Antiferromagnetic spin-1 bosons on the nbo net at filling 1

Each site of the infinite nbo net (the face and edge centres of a cubic lattice, with square-planar bonds) holds any number of spin-1 bosons, with Cartesian components a, b, c, total number n and total spin S. A site has 4 neighbours.
H = −Σ_⟨ij⟩ K_ij + Σ u_i, with K_ij = a_i†a_j + b_i†b_j + c_i†c_j + h.c. and u = 6n(n − 1) + 3(S² − 2n).
Bound e, the lowest energy per site at mean density ⟨n⟩ = 1.

Bounds and percentage ranges are rounded outwards (lower ends down, upper ends up). Gaps and other percentages come from the printed numbers.

Anderson's bound writes H as a sum of overlapping cluster Hamiltonians h, each at least its lowest level. Single bonds need no chemical potential here. Each h conserves N = Σ n, so small N can be diagonalized (levels at or near the minimum are rounded down, to certified floors). For the tail of large N, h is bounded by a sum of one-site floors, since ±K_ij ≤ n_i + n_j, and S² ≥ 0 gives u ≥ −12n + 6n².
A bond has h = −K₁₂ + ¼(u₁ + u₂). For N = 0…4 the lowest levels are 0, −1, −2.0001, −1.42, −1.069. For whole n the floor is 1.5n² − 4n ≥ 3n − 8 on each end, so h ≥ 3N − 16, which is at least −1 from N = 5 on. So e ≥ 2 × (−2.0001) ≥ −4.001.

Trial states bound e from above. The best Gutzwiller product of one-site states that was found has probabilities P(0), P(1), … ≈ 0.249, 0.508, 0.237, 0.006, <0.001, … with a condensate amplitude of 0.79. From its unrounded amplitudes, on-site energy 0.43581 and hopping −2.49278 give e ≤ −2.056. Products of clusters of 2 sites, holding 1/4 of the bonds, give −2.104.

In the table, a cluster's bonds first have equal weights within a class, each with its share of its ends. Then each u, n and bond gets its own weight. The chemical potential is optimized for every entry. Sectors up to the listed N are certified one by one, on symmetric states, which hold the lowest level by Perron–Frobenius. Gaps from the reweighted bounds to −2.104 are relative to T = 2.53, the size of the hopping energy in the cluster product.
clusters | sites | N ≤ | states in the largest sector | e ≥ (equal) | e ≥ (reweighted) | gap | seconds
bonds | 2 | 11 | 2184 | −4.001 | −4.001 | 75% | 0.3
pairs of adjacent bonds | 3 | 8 | 6582 | −3.029 | −3.028 | 37% | 0.8

For the pairs of adjacent bonds, leaving the weights of n or of u unoptimized gives −3.028 or −3.029. With all weights free, also making equivalent sites agree on every P(n) up to n = 4 gives −3.001. At the reweighted optimum (−3.028) the 3-site cluster has N = 2 and 4 with weights 0.50 and 0.50, and P(n) ≈ 0.254, 0.496, 0.245, 0.005, <0.001, … on a site of degree 2, against 0.250, 0.507, 0.237, 0.006, <0.001, … in the cluster product. Thus −3.001 ≤ e ≤ −2.104, and the Gutzwiller bound is too high by 1.8% to 38% of T.

With the hopping scaled by s, using reweighted pairs of adjacent bonds:
s | e ≥ | Gutzwiller e ≤
1/4 | −0.702 | −0.435
1/2 | −1.443 | −0.921
3/4 | −2.219 | −1.461
5/4 | −3.864 | −2.706
3/2 | −4.723 | −3.406
2 | −6.499 | −4.929
As e is concave in s, the true hopping energy at s = 1 is at least (−6.499 + 2.104)/1 = −4.395 and at most (−2.104 + 0.702)/0.75 < −1.869.